Hydrogen in a spherical cavity with a Neumann wall: Temple and Lehmann bounds

In atomic units, H = −½∇² − 1/r acts in the 3D continuum region r < 3, with ∂ψ/∂r = 0 at r = 3. Enclose E, the second level with ℓ = 1. Levels are counted within that sector.

Bounds, including intermediate ones, are rounded outwards (lower ones down, upper ones up). Gaps and percentages come from the printed numbers.

If E < ρ ≤ E₃, the third level, then (H − E)(H − ρ) ≥ 0. That gives Temple's E ≥ ⟨H⟩ − variance/(ρ − ⟨H⟩) whenever ⟨H⟩ < ρ. A polynomial with two nodes whose local energy Hψ/ψ is proved to exceed 3.85 shows that E₃ does too. Rounding down, take ρ = 3.8.

Put r = 3x and write the radial function as r f(x). On 0 < x < 1,
  Hf = [−x f″ − 4f′ − 6f]/(18x).
The measure is x⁴ dx, and f needs f′(1) = −f(1). The first three basis functions are
  f₁ = 2 − x,  Hf₁ = −(4/9)/x + 1/3
  f₂ = 3x − 2x²,  Hf₂ = −(2/3)/x + 1/9 + (2/3)x
  f₃ = 4x² − 3x³,  Hf₃ = −20/9 + (5/3)x + x²
i, j | ⟨fᵢ, fⱼ⟩ | ⟨fᵢ, Hfⱼ⟩ | ⟨Hfᵢ, Hfⱼ⟩
1, 1 | 29/105 | −1/18 | 17/1215
1, 2 | 1/4 | −89/1890 | 13/810
2, 2 | 29/126 | −11/315 | 68/2835
1, 3 | 19/84 | −61/1512 | 19/1134
2, 3 | 19/90 | −13/504 | 67/2268
3, 3 | 97/495 | −1/70 | 97/2268

The 2×2 secular equation 15255ε² − 15912ε − 3964 = 0 has roots −0.20774 and 1.2509 (rounded up), so E ≤ 1.2509. Lehmann's vector, which maximizes the Temple bound, is near
  f = 17f₁ − 19f₂ = 34 − 74x + 38x²,
  Hf = (46/9)/x + 32/9 − (38/3)x,
with ⟨H⟩ = 3323/2658 ≈ 1.2502 and variance 0.09709. Subtracting 0.09709/2.550 ≈ 0.0381 gives E ≥ 1.2121.
The 3×3 secular equation 10404ε³ − 52146ε² + 39970ε + 10659 = 0 has roots −0.20792, 1.2371 and 3.9830 (rounded up), so E ≤ 1.2371. Lehmann's vector is near
  f = 24f₁ − 33f₂ + 7f₃ = 48 − 123x + 94x² − 21x³,
  Hf = (34/3)/x − 101/9 − (31/3)x + 7x²,
with ⟨H⟩ = 30811/24910 ≈ 1.23689 and variance 0.04741. Subtracting 0.04741/2.563 ≈ 0.01850 gives E ≥ 1.2183.

More polynomials close the gap, which is given relative to Δ = E₃ − E ≈ 2.62:
functions | Ritz upper | Temple with Ritz's vector | Lehmann lower | gap/Δ | seconds
2 | 1.251 | 1.212 | 1.212 | 0.015 | 0.003
3 | 1.238 | 1.218 | 1.218 | 0.0076 | 0.003
4 | 1.23129 | 1.23061 | 1.23106 | 8.8e-5 | 0.004
5 | 1.231184 | 1.231123 | 1.231141 | 1.6e-5 | 0.005
7 | 1.231177656 | 1.231177614 | 1.231177625 | 1.2e-8 | 0.009

At ρ = 3.8, raising the lower bound from 1.218 to 1.231177625 closes 66% of the 3-function gap.

Local-energy bounds on the same level as the outer wall moves:
outer wall's r | lower | upper
2.1 | 2.9680 | 2.9681
2.7 | 1.6123 | 1.6124
3 | 1.2311 | 1.2312
3.9 | 0.5941 | 0.5942